# Completing a square for each off-diagonal term: the π electrons of the molecule O=[Si](F)[Na]

The molecule FNaOSi (SMILES O=[Si](F)[Na]). Bond lengths in Å: O–Si 1.51. We keep 4 electrons in 4 localized RHF/cc-pVDZ orbitals, and freeze the other 38. Filled in the mean field: 1 = p(F), 2 = π(O–Si). Empty: 3 = p(Na), 4 = π*(O–Si). Only the repulsion integrals that round to at least 30 millihartree in size are kept, and the mean field of the others is included in h.

H = Σ h_pq E_pq + ½ Σ (pq|rs) (E_pq E_rs − δ_qr E_ps), where E_pq = a†_p↑ a_q↑ + a†_p↓ a_q↓. It is defined by these rounded integrals, in units of 10 millihartree, with h_pq = h_qp and (pq|rs) = (qp|rs) = (rs|pq). Any others are zero.
h11 = −185, h22 = −140, h33 = −47, h44 = −101, h12 = −2, h14 = −10, h24 = −9, h34 = 4
(11|11) = 84, (11|22) = 21, (11|33) = 14, (11|44) = 28, (22|22) = 60, (22|33) = 11, (22|44) = 38, (33|33) = 17, (33|44) = 14, (44|44) = 38
(14|14) = 3, (24|24) = 10
(11|14) = 10, (11|24) = −3, (22|24) = 14

Proved bounds are rounded outwards, the gaps between them come from the printed numbers, and a number after “at most” is rounded up. Means, estimates and other approximate numbers below are rounded one at a time, so a list of them can miss its exact total in the last digit, and one that shows as zero may just be small. The bounds and gains that are used to compare choices come from unrounded coefficients, so a proof with rounded ones can differ from them. Choices that are combined are tuned again together, so their gains do not simply add.

The aim is to bound the lowest energy E with two up and two down electrons from below, by using the Cauchy–Schwarz inequality to trade every term that moves electrons for terms that only count them.

## A trial state

H is small enough to diagonalize numerically, so we use the ground state and its energy to choose a short trial state, allowing up to nine configurations and 30 determinants in all. For an upper bound, mix these configurations, where |2↑0↓⟩ means a†_1↑ a†_1↓ a†_2↑ a†_4↓ acting on the vacuum, and so on:
φ1 = |2200⟩
φ2 = |2002⟩
φ3 = |0202⟩
φ4 = |2↑0↓⟩ − |2↓0↑⟩
The determinant |2200⟩ has the energy −2·185 − 2·140 + 84 + 60 + 4·21 = −422. By the Slater–Condon rules, the lower triangle of ⟨φi|H + 422|φj⟩ is
φ1: 0
φ2: 10, 78
φ3: 3, 0, 170
φ4: −2, −30, 0, 76
Take ψ = 50 φ1 − 7 φ2 − φ3 − φ4. Then ⟨ψ|H + 422|ψ⟩ = −3452 and ⟨ψ|ψ⟩ = 2552, so E ≤ −422 − 3452/2552 ≤ −423.35.

## The terms to pay for

Write a1 = a_1↑ and b1 = a_1↓, x1 = a1†a1 and y1 = b1†b1 for their occupations, x1′ = 1 − x1, and so on. Let D be the part of H that is diagonal in these occupations. The ground state can be taken even or odd under reversing all spins. Then a term and its mirror image have the same mean, so we add their coefficients, and we average over each determinant and its mirror image. Measured from −422, D has the values
|2200⟩ 0, |2↑0↓⟩ 28, |2↑↓0⟩ 30, |↑2↓0⟩ 48, |↑20↓⟩ 52, |↑↓↑↓⟩ 65, |↑↓↓↑⟩ 72, |↑↓02⟩ 73, |↑↑↓↓⟩ 75, |2002⟩ 78, |20↑↓⟩ 83, |↑↓20⟩ 91, |2020⟩ 115, |↑0↓2⟩ 121, |↑02↓⟩ 143, |02↑↓⟩ 156, |0220⟩ 169, |0202⟩ 170, |0↑↓2⟩ 176, |0↑2↓⟩ 192, |0022⟩ 237

The amplitude of a single hop can depend on the other occupations. Wherever the hop can act, we can rewrite it by using x + x′ = 1 and the fixed numbers of electrons: the x add up to 2 and the y add up to 2. We choose the form whose pieces will be cheapest, which usually means factors that are rarely 1 in ψ:
a2†a1: −4 becomes −4 x3′ − 4 x3
a4†a1: −20 + 20 y1 becomes −20 y1′
a4†a2: −18 − 6 x1 − 6 y1 + 28 y2 becomes 6 x1′ + 6 y1′ − 30 y2′ − 2 y2
a4†a3: 8 becomes 8 x1′ + 8 x1

The rest of H is then Σ t (X + X†), with these terms.

| term | X | t | 2t ⟨X⟩ in ψ |
| --- | --- | --- | --- |
| 1 | a1†b4†b1a4 | 3 | 0.00 |
| 2 | a2†b4†b2a4 | 10 | 0.01 |
| 3 | a4†b4†b1a1 | 3 | −0.12 |
| 4 | a4†b4†b2a2 | 10 | −2.74 |
| 5 | x3a2†a1 | −4 | 0.00 |
| 6 | x3′a2†a1 | −4 | 0.00 |
| 7 | y1′a4†a1 | −20 | 0.00 |
| 8 | x1′a4†a2 | 6 | 0.00 |
| 9 | y1′a4†a2 | 6 | 0.00 |
| 10 | y2a4†a2 | −2 | 0.08 |
| 11 | y2′a4†a2 | −30 | −0.16 |
| 12 | x1a4†a3 | 8 | 0.00 |
| 13 | x1′a4†a3 | 8 | 0.00 |

## Choosing how to factor each term

If X = ±A†B, and α and β are positive with αβ ≥ t², then
α A†A + β B†B + t (X + X†) = (αA ± tB)†(αA ± tB)/α + (β − t²/α) B†B ≥ 0.
So the term can be traded for −α A†A − β B†B, which is diagonal. In a state where these two have the means p and q, the best ratio is α/β = q/p, and the trade costs 2|t| √(pq). We want the factoring with the smallest pq, among those with at most two fermion operators in each factor. To estimate p and q, use ψ, adding 0.001 to the probability of every determinant, without normalizing again, so that none is free.

Term 2, a2†b4†b2a4:
(b4a2)†(b2a4): ⟨x2y4⟩ ≈ 0.010 and ⟨x4y2⟩ ≈ 0.010, which costs about 0.20
−(b2†a2)†(b4†a4): ⟨x2y2′⟩ ≈ 0.0094 and ⟨x4y4′⟩ ≈ 0.0094, which costs about 0.19
(a4†a2)†(b4†b2): ⟨x2x4′⟩ ≈ 0.992 and ⟨y2y4′⟩ ≈ 0.992, which costs about 19.84
(b2†b4)†(a2†a4): ⟨y2′y4⟩ ≈ 0.0316 and ⟨x2′x4⟩ ≈ 0.0316, which costs about 0.63
−(a4†b4)†(a2†b2): ⟨x4′y4⟩ ≈ 0.0094 and ⟨x2′y2⟩ ≈ 0.0094, which costs about 0.19
(a4†b2†)†(a2†b4†): ⟨x4′y2′⟩ ≈ 0.0094 and ⟨x2′y4′⟩ ≈ 0.0094, which costs about 0.19
Take −(b2†a2)†(b4†a4).

Term 4, a4†b4†b2a2:
(b4a4)†(b2a2): ⟨x4y4⟩ ≈ 0.0286 and ⟨x2y2⟩ ≈ 0.9890, which costs about 3.36
−(b2†a4)†(b4†a2): ⟨x4y2′⟩ ≈ 0.0282 and ⟨x2y4′⟩ ≈ 0.9886, which costs about 3.34
(a2†a4)†(b4†b2): ⟨x2′x4⟩ ≈ 0.0316 and ⟨y2y4′⟩ ≈ 0.9920, which costs about 3.54
(b2†b4)†(a4†a2): ⟨y2′y4⟩ ≈ 0.0316 and ⟨x2x4′⟩ ≈ 0.9920, which costs about 3.54
−(a2†b4)†(a4†b2): ⟨x2′y4⟩ ≈ 0.0282 and ⟨x4′y2⟩ ≈ 0.9886, which costs about 3.34
(a2†b2†)†(a4†b4†): ⟨x2′y2′⟩ ≈ 0.0282 and ⟨x4′y4′⟩ ≈ 0.9886, which costs about 3.34
Take −(b2†a4)†(b4†a2).

Term 10, y2a4†a2:
(b2a4)†(b2a2): ⟨x4y2⟩ ≈ 0.0098 and ⟨x2y2⟩ ≈ 0.9890, which costs about 0.39
−(a2†b2)†(a4†b2): ⟨x2′y2⟩ ≈ 0.0094 and ⟨x4′y2⟩ ≈ 0.9886, which costs about 0.39
(y2)†(a4†a2): ⟨y2⟩ ≈ 0.998 and ⟨x2x4′⟩ ≈ 0.992, which costs about 3.98
(a2†a4)†(y2): ⟨x2′x4⟩ ≈ 0.032 and ⟨y2⟩ ≈ 0.998, which costs about 0.71
Take −(a2†b2)†(a4†b2).

Term 11, y2′a4†a2:
(b2†a4)†(b2†a2): ⟨x4y2′⟩ ≈ 0.0282 and ⟨x2y2′⟩ ≈ 0.0094, which costs about 0.98
−(a2†b2†)†(a4†b2†): ⟨x2′y2′⟩ ≈ 0.0282 and ⟨x4′y2′⟩ ≈ 0.0094, which costs about 0.98
(y2′)†(a4†a2): ⟨y2′⟩ ≈ 0.0376 and ⟨x2x4′⟩ ≈ 0.9920, which costs about 11.59
(a2†a4)†(y2′): ⟨x2′x4⟩ ≈ 0.0316 and ⟨y2′⟩ ≈ 0.0376, which costs about 2.07
Take (b2†a4)†(b2†a2).

## Balancing the squares

Factor the other terms by the same rule. The bound will be the lowest value of what is left of D, so no determinant may be lowered too far. Each proof is tuned with a small margin for rounding and a slight preference for small α and β, which can lower its bound a little. With the ratios that suit ψ, |↑↓↑↓⟩ would be left at about −57.8. Shifting the ratios numerically, to make the lowest value as high as possible, gives these.

| term | t | X | α A†A | β B†B | slack in ψ |
| --- | --- | --- | --- | --- | --- |
| 1 | 3 | (a4†b1†)†(a1†b4†) | 3 x4′y1′ | 3 x1′y4′ | 0.00 |
| 2 | 10 | −(b2†a2)†(b4†a4) | 8.93 x2y2′ | 11.2 x4y4′ | 0.02 |
| 3 | 3 | (a1†b1†)†(a4†b4†) | 73 x1′y1′ | 0.13 x4′y4′ | 0.04 |
| 4 | 10 | −(b2†a4)†(b4†a2) | 14.5 x4y2′ | 6.9 x2y4′ | 4.29 |
| 5 | −4 | (a3a2)†(a3a1) | 11.1 x2x3 | 1.45 x1x3 | 0.00 |
| 6 | −4 | −(a1†a3†)†(a2†a3†) | 2.31 x1′x3′ | 6.95 x2′x3′ | 0.14 |
| 7 | −20 | (b1†a4)†(b1†a1) | 36.3 x4y1′ | 11.02 x1y1′ | 0.01 |
| 8 | 6 | −(a1†a2†)†(a1†a4†) | 52 x1′x2′ | 0.7 x1′x4′ | 0.00 |
| 9 | 6 | −(a2†b1†)†(a4†b1†) | 5.02 x2′y1′ | 7.18 x4′y1′ | 0.00 |
| 10 | −2 | −(a2†b2)†(a4†b2) | 2.77 x2′y2 | 1.45 x4′y2 | 1.50 |
| 11 | −30 | (b2†a4)†(b2†a2) | 31.4 x4y2′ | 28.67 x2y2′ | 0.45 |
| 12 | 8 | (a4a1)†(a3a1) | 12.1 x1x4 | 5.29 x1x3 | 0.24 |
| 13 | 8 | −(a1†a3†)†(a1†a4†) | 2.51 x1′x3′ | 25.5 x1′x4′ | 0.00 |

What is left of D is
|2200⟩ −8.48, |2↑0↓⟩ −7.31, |2↑↓0⟩ 2.14, |↑2↓0⟩ 8.77, |↑20↓⟩ 27.715, |↑↓↑↓⟩ −8.3, |↑↓↓↑⟩ −8.13, |↑↓02⟩ −8.24, |↑↑↓↓⟩ 11.115, |2002⟩ 13.05, |20↑↓⟩ 41.555, |↑↓20⟩ 29.88, |2020⟩ 108.13, |↑0↓2⟩ 13.405, |↑02↓⟩ 70.47, |02↑↓⟩ 27.425, |0220⟩ 37.04, |0202⟩ 55.88, |0↑↓2⟩ −7.355, |0↑2↓⟩ 21.315, |0022⟩ 24.78
Its lowest value gives E ≥ −422 − 8.48 = −430.48. That is at most 7.13 below the upper bound. The slacks in the table account for 6.69, and determinants that are left above the lowest for 0.44.

## Looking for better squares

No ratios can do much better with these squares, because they can't rule out a mixture of determinants with about these probabilities, each including its mirror image, in which the terms lower the energy by as much as the squares allow:
|2200⟩ 0.391, |↑↓↑↓⟩ 0.425, |↑↓↓↑⟩ 0.054, |↑↓02⟩ 0.130, |0↑↓2⟩ 0.00066
These are rounded, and any under 0.000001 are left out, so they may not add up to exactly 1.

A new square can help only if it rules that mixture out.
- Another factoring can help only if its pq is smaller for the mixture.
- Putting 1 = a†a + aa† between A† and B, for any spin orbital, gives factors with one more fermion operator, which lower fewer determinants.
- A square of two products lets its term lower the energy, whatever its sign in ψ. If the term doesn't really lower the energy, add a third product that cancels the other two on ψ. Its cross terms change other terms' coefficients.

For each term, we scan all the other factorings, and all the ways to insert 1 just once in its present factoring, to find which cost least for the mixture. We also scan the terms' factors for a third product that cancels well. The candidates are the most promising few of each kind, judged by their costs and by the terms' signs in ψ.

With the best unrounded ratios, the squares so far give about −430.33. Here are the candidates that the scan picks, with costs from the unrounded probabilities, and each with the rise from that when all the ratios are balanced again (computed, not proved).
1. Factor some of term 4 as (a2†b2†)†(a4†b4†). Its cost for the mixture goes from 8.19 to 0.00. Rise: 5.11.
2. Insert x2 + x2′ in term 4, for (a2†b2†a4)†(x2b4†). Its cost for the mixture goes from 8.19 to 0.00. Rise: 4.99.
3. Insert x1 + x1′ in term 7, for −(a1†b1†a4)†(x1b1†). Its cost for the mixture goes from 6.72 to 0.57. Rise: 2.07.
4. Factor some of term 11 as −(a2†b2†)†(a4†b2†). Its cost for the mixture goes from 17.46 to 0.00. Rise: 5.45.
5. Insert x2 + x2′ in term 11, for −(a2†b2†a4)†(x2b2†). Its cost for the mixture goes from 17.46 to 0.00. Rise: 4.83.
6. Square b2†a4 − b2†a2 − 0.12 b4†a2 for term 11. That term's full cost for the mixture is 17.46, and it contributes −0.16 in ψ. Rise: 3.13.
We add them in turn, largest rise first, and keep up to four that each gain more than 0.03 plus 6% of the gap to the upper bound, both alone and on top of those already kept. If together they close less than 15% of that gap, we keep none.
Take candidates 4 and 6, for a bound of about −424.20. The other large rises overlap with these.

What can't be ruled out now is a mixture of determinants with about these probabilities, each including its mirror image, in which the terms lower the energy by as much as the squares allow:
|2200⟩ 0.882, |2↑0↓⟩ 0.020, |↑↓↑↓⟩ 0.065, |↑↓↓↑⟩ 0.010, |↑↓02⟩ 0.011, |2002⟩ 0.010, |0↑↓2⟩ 0.0011
These are rounded, and any under 0.000001 are left out, so they may not add up to exactly 1.

With the best unrounded ratios, the squares so far give about −424.20. Here are the candidates that the scan picks, with costs from the unrounded probabilities, and each with the rise from that when all the ratios are balanced again (computed, not proved).
1. Factor some of term 2 as (a4†b2†)†(a2†b4†). Its cost for the mixture goes from 1.01 to 0.30. Rise: 0.38.
2. Insert x4 + x4′ in term 2, for (a4†b2†a2)†(x4b4†). Its cost for the mixture goes from 1.01 to 0.54. Rise: 0.32.
3. Factor some of term 4 as (a2†b2†)†(a4†b4†). Its cost for the mixture goes from 4.24 to 1.89. Rise: 0.53.
4. Insert x2 + x2′ in term 4, for (a2†b2†a4)†(x2b4†). Its cost for the mixture goes from 4.24 to 1.92. Rise: 0.56.
5. Insert x1 + x1′ in term 7, for −(a1†b1†a4)†(x1b1†). Its cost for the mixture goes from 0.91 to 0.27. Rise: 0.18.
Take candidate 4, for a bound of about −423.64.

We allow only two rounds, so we stop here.

## The improved proof

With |A|² = A†A, subtract
16.7|b2†a4 − b2†a2 − 0.12 b4†a2|², which takes 16.7 x4y2′ + 16.7 x2y2′ + 0.24048 x2y4′ from D
That leaves t = 7.996 for term 4, t = 0.004 for term 10 and t = −13.3 for term 11.

| term | t | X | α A†A | β B†B | slack in ψ |
| --- | --- | --- | --- | --- | --- |
| 1 | 3 | (a4†b1†)†(a1†b4†) | 3 x4′y1′ | 3 x1′y4′ | 0.00 |
| 2 | 10 | −(b2†a2)†(b4†a4) | 8.07 x2y2′ | 12.4 x4y4′ | 0.02 |
| 3 | 3 | (a1†b1†)†(a4†b4†) | 102 x1′y1′ | 0.09 x4′y4′ | 0.01 |
| 4 | 7.996 | (a2†b2†a4)†(x2b4†) | 48.3 x2′x4y2′ | 1.33 x2y4′ | 0.04 |
| 5 | −4 | (a3a2)†(a3a1) | 15.4 x2x3 | 1.04 x1x3 | 0.00 |
| 6 | −4 | −(a1†a3†)†(a2†a3†) | 21 x1′x3′ | 0.77 x2′x3′ | 0.02 |
| 7 | −20 | (b1†a4)†(b1†a1) | 27.8 x4y1′ | 14.39 x1y1′ | 0.01 |
| 8 | 6 | −(a1†a2†)†(a1†a4†) | 12.9 x1′x2′ | 2.8 x1′x4′ | 0.00 |
| 9 | 6 | −(a2†b1†)†(a4†b1†) | 7.1 x2′y1′ | 5.08 x4′y1′ | 0.00 |
| 10 | 0.004 | −(a2†b2)†(a4†b2) | 0.03 x2′y2 | 0.01 x4′y2 | 0.01 |
| 11 | −13.3 | −(a2†b2†)†(a4†b2†) | 10.11 x2′y2′ | 17.5 x4′y2′ | 0.13 |
| 12 | 8 | (a4a1)†(a3a1) | 3.56 x1x4 | 18 x1x3 | 0.07 |
| 13 | 8 | −(a1†a3†)†(a1†a4†) | 4.85 x1′x3′ | 13.2 x1′x4′ | 0.00 |

What is left of D is
|2200⟩ −1.67048, |2↑0↓⟩ −1.515, |2↑↓0⟩ −1.55024, |↑2↓0⟩ 17.89452, |↑20↓⟩ 19.34976, |↑↓↑↓⟩ −1.47024, |↑↓↓↑⟩ 2.14, |↑↓02⟩ 12.515, |↑↑↓↓⟩ 28.465, |2002⟩ −1.44, |20↑↓⟩ 13.755, |↑↓20⟩ 27.46476, |2020⟩ 68.26, |↑0↓2⟩ 12.63, |↑02↓⟩ 53.185, |02↑↓⟩ −1.05524, |0220⟩ 22.84952, |0202⟩ 14.35, |0↑↓2⟩ 2.525, |0↑2↓⟩ 17.51, |0022⟩ 12.09
Its lowest value gives E ≥ −422 − 1.67048 = −423.67048. That is at most 0.33 below the upper bound. The slacks in the table account for 0.31, the squares of three products for 0.00, and determinants that are left above the lowest for 0.01. Rounding accounts for the remaining 0.01.

## Result

So, rounding outwards, −423.68 ≤ E ≤ −423.35 is proved for this Hamiltonian. The window is 0.33 wide (about 3.3 millihartree), against the 1.35 by which the upper bound lies below the lowest determinant. Diagonalizing in floating point gives E ≈ −423.37, which isn't part of the proof.

# The same method for the π electrons of the molecule O=[Si](F)[Na] with its Si–Na bond stretched to 4.70 Å

The molecule FNaOSi (SMILES O=[Si](F)[Na]), with its Si–Na bond stretched from 2.66 to 4.70 Å. Bond lengths in Å: O–Si 1.51. We keep 4 electrons in 4 localized RHF/cc-pVDZ orbitals, and freeze the other 38. Filled in the mean field: 1 = p(F), 2 = π(O–Si). Empty: 3 = p(Na), 4 = π*(O–Si). Only the repulsion integrals that round to at least 20 millihartree in size are kept, and the mean field of the others is included in h.

H = Σ h_pq E_pq + ½ Σ (pq|rs) (E_pq E_rs − δ_qr E_ps), where E_pq = a†_p↑ a_q↑ + a†_p↓ a_q↓. It is defined by these rounded integrals, in units of 10 millihartree, with h_pq = h_qp and (pq|rs) = (qp|rs) = (rs|pq). Any others are zero.
h11 = −179, h22 = −136, h33 = −37, h44 = −96, h12 = −2, h14 = −7, h24 = −9, h34 = 1
(11|11) = 84, (11|22) = 21, (11|33) = 10, (11|44) = 28, (22|22) = 60, (22|33) = 8, (22|44) = 38, (33|33) = 17, (33|44) = 10, (44|44) = 37
(14|14) = 3, (24|24) = 9
(11|14) = 11, (11|24) = −3, (22|14) = −2, (22|24) = 14

The aim is to bound the lowest energy E with two up and two down electrons from below, by using the Cauchy–Schwarz inequality to trade every term that moves electrons for terms that only count them.

## A trial state

H is small enough to diagonalize numerically, so we use the ground state and its energy to choose a short trial state, allowing up to nine configurations and 30 determinants in all. For an upper bound, mix these configurations, where |2200⟩ means a†_1↑ a†_1↓ a†_2↑ a†_2↓ acting on the vacuum, and so on:
φ1 = |2200⟩
φ2 = |2002⟩
φ3 = |0202⟩
The determinant |2200⟩ has the energy −2·179 − 2·136 + 84 + 60 + 4·21 = −402. By the Slater–Condon rules, the lower triangle of ⟨φi|H + 402|φj⟩ is
φ1: 0
φ2: 9, 79
φ3: 3, 0, 169
Take ψ = 50 φ1 − 6 φ2 − φ3. Then ⟨ψ|H + 402|ψ⟩ = −2687 and ⟨ψ|ψ⟩ = 2537, so E ≤ −402 − 2687/2537 ≤ −403.05.

## The terms to pay for

The ground state can be taken even or odd under reversing all spins. Then a term and its mirror image have the same mean, so we add their coefficients, and we average over each determinant and its mirror image. Measured from −402, D has the values
|2200⟩ 0, |2↑↓0⟩ 25, |2↑0↓⟩ 29, |↑2↓0⟩ 42, |↑20↓⟩ 52, |↑↓↑↓⟩ 60, |↑↓↓↑⟩ 66, |↑↑↓↓⟩ 69, |↑↓02⟩ 73, |20↑↓⟩ 78, |2002⟩ 79, |↑↓20⟩ 87, |2020⟩ 111, |↑0↓2⟩ 114, |↑02↓⟩ 138, |02↑↓⟩ 150, |0220⟩ 165, |0202⟩ 169, |0↑↓2⟩ 169, |0↑2↓⟩ 187, |0022⟩ 230

The amplitude of a single hop can depend on the other occupations. Wherever the hop can act, we can rewrite it by using x + x′ = 1 and the fixed numbers of electrons: the x add up to 2 and the y add up to 2. We choose the form whose pieces will be cheapest, which usually means factors that are rarely 1 in ψ:
a2†a1: −4 becomes −4 x3′ − 4 x3
a4†a1: −14 + 22 y1 − 4 x2 − 4 y2 becomes −22 y1′ + 4 x2′ + 4 y2′
a4†a2: −18 − 6 x1 − 6 y1 + 28 y2 becomes 6 x1′ + 6 y1′ − 30 y2′ − 2 y2
a4†a3: 2 becomes 2 x1′ + 2 x1

The rest of H is then Σ t (X + X†), with these terms.

| term | X | t | 2t ⟨X⟩ in ψ |
| --- | --- | --- | --- |
| 1 | a1†b4†b1a4 | 3 | 0.00 |
| 2 | a2†b4†b2a4 | 9 | 0.00 |
| 3 | a4†b4†b1a1 | 3 | −0.12 |
| 4 | a4†b4†b2a2 | 9 | −2.13 |
| 5 | x3a2†a1 | −4 | 0.00 |
| 6 | x3′a2†a1 | −4 | 0.00 |
| 7 | y1′a4†a1 | −22 | 0.00 |
| 8 | x2′a4†a1 | 4 | 0.00 |
| 9 | y2′a4†a1 | 4 | 0.00 |
| 10 | x1′a4†a2 | 6 | 0.00 |
| 11 | y1′a4†a2 | 6 | 0.00 |
| 12 | y2a4†a2 | −2 | 0.00 |
| 13 | y2′a4†a2 | −30 | 0.00 |
| 14 | x1a4†a3 | 2 | 0.00 |
| 15 | x1′a4†a3 | 2 | 0.00 |

## Choosing how to factor each term

Term 2, a2†b4†b2a4:
(b4a2)†(b2a4): ⟨x2y4⟩ ≈ 0.0094 and ⟨x4y2⟩ ≈ 0.0094, which costs about 0.17
−(b2†a2)†(b4†a4): ⟨x2y2′⟩ ≈ 0.009 and ⟨x4y4′⟩ ≈ 0.009, which costs about 0.16
(a4†a2)†(b4†b2): ⟨x2x4′⟩ ≈ 0.997 and ⟨y2y4′⟩ ≈ 0.997, which costs about 17.95
(b2†b4)†(a2†a4): ⟨y2′y4⟩ ≈ 0.026 and ⟨x2′x4⟩ ≈ 0.026, which costs about 0.47
−(a4†b4)†(a2†b2): ⟨x4′y4⟩ ≈ 0.009 and ⟨x2′y2⟩ ≈ 0.009, which costs about 0.16
(a4†b2†)†(a2†b4†): ⟨x4′y2′⟩ ≈ 0.009 and ⟨x2′y4′⟩ ≈ 0.009, which costs about 0.16
Take −(b2†a2)†(b4†a4).

Term 4, a4†b4†b2a2:
(b4a4)†(b2a2): ⟨x4y4⟩ ≈ 0.0236 and ⟨x2y2⟩ ≈ 0.9948, which costs about 2.76
−(b2†a4)†(b4†a2): ⟨x4y2′⟩ ≈ 0.0232 and ⟨x2y4′⟩ ≈ 0.9944, which costs about 2.73
(a2†a4)†(b4†b2): ⟨x2′x4⟩ ≈ 0.0262 and ⟨y2y4′⟩ ≈ 0.9974, which costs about 2.91
(b2†b4)†(a4†a2): ⟨y2′y4⟩ ≈ 0.0262 and ⟨x2x4′⟩ ≈ 0.9974, which costs about 2.91
−(a2†b4)†(a4†b2): ⟨x2′y4⟩ ≈ 0.0232 and ⟨x4′y2⟩ ≈ 0.9944, which costs about 2.73
(a2†b2†)†(a4†b4†): ⟨x2′y2′⟩ ≈ 0.0232 and ⟨x4′y4′⟩ ≈ 0.9944, which costs about 2.73
Take −(b2†a4)†(b4†a2).

Term 12, y2a4†a2:
(b2a4)†(b2a2): ⟨x4y2⟩ ≈ 0.0094 and ⟨x2y2⟩ ≈ 0.9948, which costs about 0.39
−(a2†b2)†(a4†b2): ⟨x2′y2⟩ ≈ 0.009 and ⟨x4′y2⟩ ≈ 0.994, which costs about 0.38
(y2)†(a4†a2): ⟨y2⟩ ≈ 1.004 and ⟨x2x4′⟩ ≈ 0.997, which costs about 4.00
(a2†a4)†(y2): ⟨x2′x4⟩ ≈ 0.026 and ⟨y2⟩ ≈ 1.004, which costs about 0.65
Take −(a2†b2)†(a4†b2).

Term 13, y2′a4†a2:
(b2†a4)†(b2†a2): ⟨x4y2′⟩ ≈ 0.0232 and ⟨x2y2′⟩ ≈ 0.0090, which costs about 0.87
−(a2†b2†)†(a4†b2†): ⟨x2′y2′⟩ ≈ 0.0232 and ⟨x4′y2′⟩ ≈ 0.0090, which costs about 0.87
(y2′)†(a4†a2): ⟨y2′⟩ ≈ 0.0322 and ⟨x2x4′⟩ ≈ 0.9974, which costs about 10.75
(a2†a4)†(y2′): ⟨x2′x4⟩ ≈ 0.0262 and ⟨y2′⟩ ≈ 0.0322, which costs about 1.74
Take (b2†a4)†(b2†a2).

## Balancing the squares

Factor the other terms by the same rule. With the ratios that suit ψ, |↑↓↑↓⟩ would be left at about −55.8. Shifting the ratios numerically, to make the lowest value as high as possible, gives these.

| term | t | X | α A†A | β B†B | slack in ψ |
| --- | --- | --- | --- | --- | --- |
| 1 | 3 | −(b1†a1)†(b4†a4) | 2.92 x1y1′ | 3.09 x4y4′ | 0.00 |
| 2 | 9 | −(b2†a2)†(b4†a4) | 8.74 x2y2′ | 9.27 x4y4′ | 0.00 |
| 3 | 3 | −(b1†a4)†(b4†a1) | 5.41 x4y1′ | 1.67 x1y4′ | 1.53 |
| 4 | 9 | −(b2†a4)†(b4†a2) | 11.9 x4y2′ | 6.81 x2y4′ | 4.75 |
| 5 | −4 | (a3a2)†(a3a1) | 7.42 x2x3 | 2.16 x1x3 | 0.00 |
| 6 | −4 | −(a1†a3†)†(a2†a3†) | 2.37 x1′x3′ | 6.77 x2′x3′ | 0.10 |
| 7 | −22 | (b1†a4)†(b1†a1) | 42 x4y1′ | 11.53 x1y1′ | 0.02 |
| 8 | 4 | (a1†a2†)†(a2†a4†) | 42 x1′x2′ | 0.39 x2′x4′ | 0.00 |
| 9 | 4 | −(a1†b2†)†(a4†b2†) | 1.85 x1′y2′ | 8.67 x4′y2′ | 0.00 |
| 10 | 6 | −(a1†a2†)†(a1†a4†) | 34.6 x1′x2′ | 1.05 x1′x4′ | 0.00 |
| 11 | 6 | −(a2†b1†)†(a4†b1†) | 5.13 x2′y1′ | 7.03 x4′y1′ | 0.00 |
| 12 | −2 | −(a2†b2)†(a4†b2) | 2.37 x2′y2 | 1.69 x4′y2 | 1.67 |
| 13 | −30 | (b2†a4)†(b2†a2) | 33.6 x4y2′ | 26.79 x2y2′ | 0.48 |
| 14 | 2 | (a4a1)†(a3a1) | 3.25 x1x4 | 1.24 x1x3 | 0.05 |
| 15 | 2 | −(a1†a3†)†(a1†a4†) | 1.04 x1′x3′ | 3.85 x1′x4′ | 0.00 |

What is left of D is
|2200⟩ −10.17, |2↑↓0⟩ −6.1, |2↑0↓⟩ −6.31, |↑2↓0⟩ 15.765, |↑20↓⟩ 29.125, |↑↓↑↓⟩ −9.96, |↑↓↓↑⟩ −9.89, |↑↑↓↓⟩ −9.505, |↑↓02⟩ −9.835, |20↑↓⟩ 36.995, |2002⟩ 23.48, |↑↓20⟩ 36.345, |2020⟩ 96.87, |↑0↓2⟩ −9.23, |↑02↓⟩ 50.31, |02↑↓⟩ 104.485, |0220⟩ 137.15, |0202⟩ 118.18, |0↑↓2⟩ 36.395, |0↑2↓⟩ 82.365, |0022⟩ 53.51
Its lowest value gives E ≥ −402 − 10.17 = −412.17. That is at most 9.12 below the upper bound. The slacks in the table account for 8.60, and determinants that are left above the lowest for 0.53. Rounding accounts for the remaining −0.01.

## Looking for better squares

No ratios can do much better with these squares, because they can't rule out a mixture of determinants with about these probabilities, each including its mirror image, in which the terms lower the energy by as much as the squares allow:
|2200⟩ 0.265, |↑↓↑↓⟩ 0.531, |↑↓↓↑⟩ 0.152, |↑↑↓↓⟩ 0.0022, |↑↓02⟩ 0.047, |↑0↓2⟩ 0.0024
These are rounded, and any under 0.000001 are left out, so they may not add up to exactly 1.

With the best unrounded ratios, the squares so far give about −411.97. Here are the candidates that the scan picks, with costs from the unrounded probabilities, and each with the rise from that when all the ratios are balanced again (computed, not proved).
1. Insert x2 + x2′ in term 4, for (a2†b2†a4)†(x2b4†). Its cost for the mixture goes from 7.08 to 0.64. Rise: 4.92.
2. Factor some of term 7 as −(a1†b1†)†(a4†b1†). Its cost for the mixture goes from 8.47 to 0.00. Rise: 3.16.
3. Insert x1 + x1′ in term 7, for −(a1†b1†a4)†(x1b1†). Its cost for the mixture goes from 8.47 to 0.00. Rise: 3.14.
4. Factor some of term 13 as −(a2†b2†)†(a4†b2†). Its cost for the mixture goes from 19.61 to 0.82. Rise: 6.53.
5. Insert x2 + x2′ in term 13, for −(a2†b2†a4)†(x2b2†). Its cost for the mixture goes from 19.61 to 1.77. Rise: 5.85.
6. Square b2†a4 − b2†a2 − 0.12 b4†a2 for term 13. That term's full cost for the mixture is 19.61, and it contributes 0.00 in ψ. Rise: 3.06.
Take candidates 2, 4 and 6, for a bound of about −403.81. The other large rises overlap with these.

What can't be ruled out now is a mixture of determinants with about these probabilities, each including its mirror image, in which the terms lower the energy by as much as the squares allow:
|2200⟩ 0.914, |2↑0↓⟩ 0.016, |↑↓↑↓⟩ 0.057, |↑↓↓↑⟩ 0.0056, |2002⟩ 0.0051, |↑0↓2⟩ 0.0000044, |0↑↓2⟩ 0.0026
These are rounded, and any under 0.000001 are left out, so they may not add up to exactly 1.

With the best unrounded ratios, the squares so far give about −403.81. Here are the candidates that the scan picks, with costs from the unrounded probabilities, and each with the rise from that when all the ratios are balanced again (computed, not proved).
1. Factor some of term 2 as (a4†b2†)†(a2†b4†). Its cost for the mixture goes from 0.72 to 0.20. Rise: 0.23.
2. Factor some of term 4 as (a2†b2†)†(a4†b4†). Its cost for the mixture goes from 3.25 to 1.23. Rise: 0.39.
3. Insert x2 + x2′ in term 4, for (a2†b2†a4)†(x2b4†). Its cost for the mixture goes from 3.25 to 1.25. Rise: 0.43.
4. Insert x2 + x2′ in term 11, for −(x2′b1†)†(a4†b1†a2). Its cost for the mixture goes from 0.36 to 0.00. Rise: 0.26.
5. Insert x4 + x4′ in term 12, for −(a2†b2a4)†(x4′b2). Its cost for the mixture goes from 0.78 to 0.43. Rise: 0.00.
Take candidate 3, for a bound of about −403.38.

We allow only two rounds, so we stop here.

## The improved proof

With |A|² = A†A, subtract
16.7|b2†a4 − b2†a2 − 0.12 b4†a2|², which takes 16.7 x4y2′ + 16.7 x2y2′ + 0.24048 x2y4′ from D
That leaves t = 6.996 for term 4, t = 0.004 for term 12 and t = −13.3 for term 13.

| term | t | X | α A†A | β B†B | slack in ψ |
| --- | --- | --- | --- | --- | --- |
| 1 | 3 | −(b1†a1)†(b4†a4) | 3.29 x1y1′ | 2.74 x4y4′ | 0.00 |
| 2 | 9 | −(b2†a2)†(b4†a4) | 6.38 x2y2′ | 12.7 x4y4′ | 0.00 |
| 3 | 3 | −(b1†a4)†(b4†a1) | 47 x4y1′ | 0.2 x1y4′ | 0.10 |
| 4 | 6.996 | (a2†b2†a4)†(x2b4†) | 51.3 x2′x4y2′ | 0.96 x2y4′ | 0.02 |
| 5 | −4 | (a3a2)†(a3a1) | 7.31 x2x3 | 2.19 x1x3 | 0.00 |
| 6 | −4 | −(a1†a3†)†(a2†a3†) | 20 x1′x3′ | 0.8 x2′x3′ | 0.02 |
| 7 | −22 | −(a1†b1†)†(a4†b1†) | 61.7 x1′y1′ | 7.85 x4′y1′ | 0.02 |
| 8 | 4 | (a1†a2†)†(a2†a4†) | 7.01 x1′x2′ | 2.29 x2′x4′ | 0.00 |
| 9 | 4 | −(a1†b2†)†(a4†b2†) | 6.05 x1′y2′ | 2.65 x4′y2′ | 0.00 |
| 10 | 6 | −(a1†a2†)†(a1†a4†) | 5.76 x1′x2′ | 6.26 x1′x4′ | 0.00 |
| 11 | 6 | −(a2†b1†)†(a4†b1†) | 2.49 x2′y1′ | 14.5 x4′y1′ | 0.00 |
| 12 | 0.004 | −(a2†b2)†(a4†b2) | 0.03 x2′y2 | 0.01 x4′y2 | 0.01 |
| 13 | −13.3 | −(a2†b2†)†(a4†b2†) | 10.29 x2′y2′ | 17.2 x4′y2′ | 0.15 |
| 14 | 2 | (a4a1)†(a3a1) | 1.13 x1x4 | 3.57 x1x3 | 0.02 |
| 15 | 2 | −(a1†a3†)†(a1†a4†) | 3.13 x1′x3′ | 1.28 x1′x4′ | 0.00 |

What is left of D is
|2200⟩ −1.41048, |2↑↓0⟩ −1.31024, |2↑0↓⟩ −1.265, |↑2↓0⟩ 20.44452, |↑20↓⟩ 19.28976, |↑↓↑↓⟩ −0.91024, |↑↓↓↑⟩ −1.105, |↑↑↓↓⟩ 20.595, |↑↓02⟩ 11.15, |20↑↓⟩ 10.975, |2002⟩ −1.22, |↑↓20⟩ 36.27476, |2020⟩ 72.61, |↑0↓2⟩ −1.055, |↑02↓⟩ 48.565, |02↑↓⟩ 26.30976, |0220⟩ 64.88952, |0202⟩ 37.17, |0↑↓2⟩ 18.175, |0↑2↓⟩ 43.345, |0022⟩ 21.7
Its lowest value gives E ≥ −402 − 1.41048 = −403.41048. That is at most 0.37 below the upper bound. The slacks in the table account for 0.34, the squares of three products for 0.00, and determinants that are left above the lowest for 0.02. Rounding accounts for the remaining 0.01.

## Result

So, rounding outwards, −403.42 ≤ E ≤ −403.05 is proved for this Hamiltonian. The window is 0.37 wide (about 3.7 millihartree), against the 1.05 by which the upper bound lies below the lowest determinant. Diagonalizing in floating point gives E ≈ −403.10, which isn't part of the proof.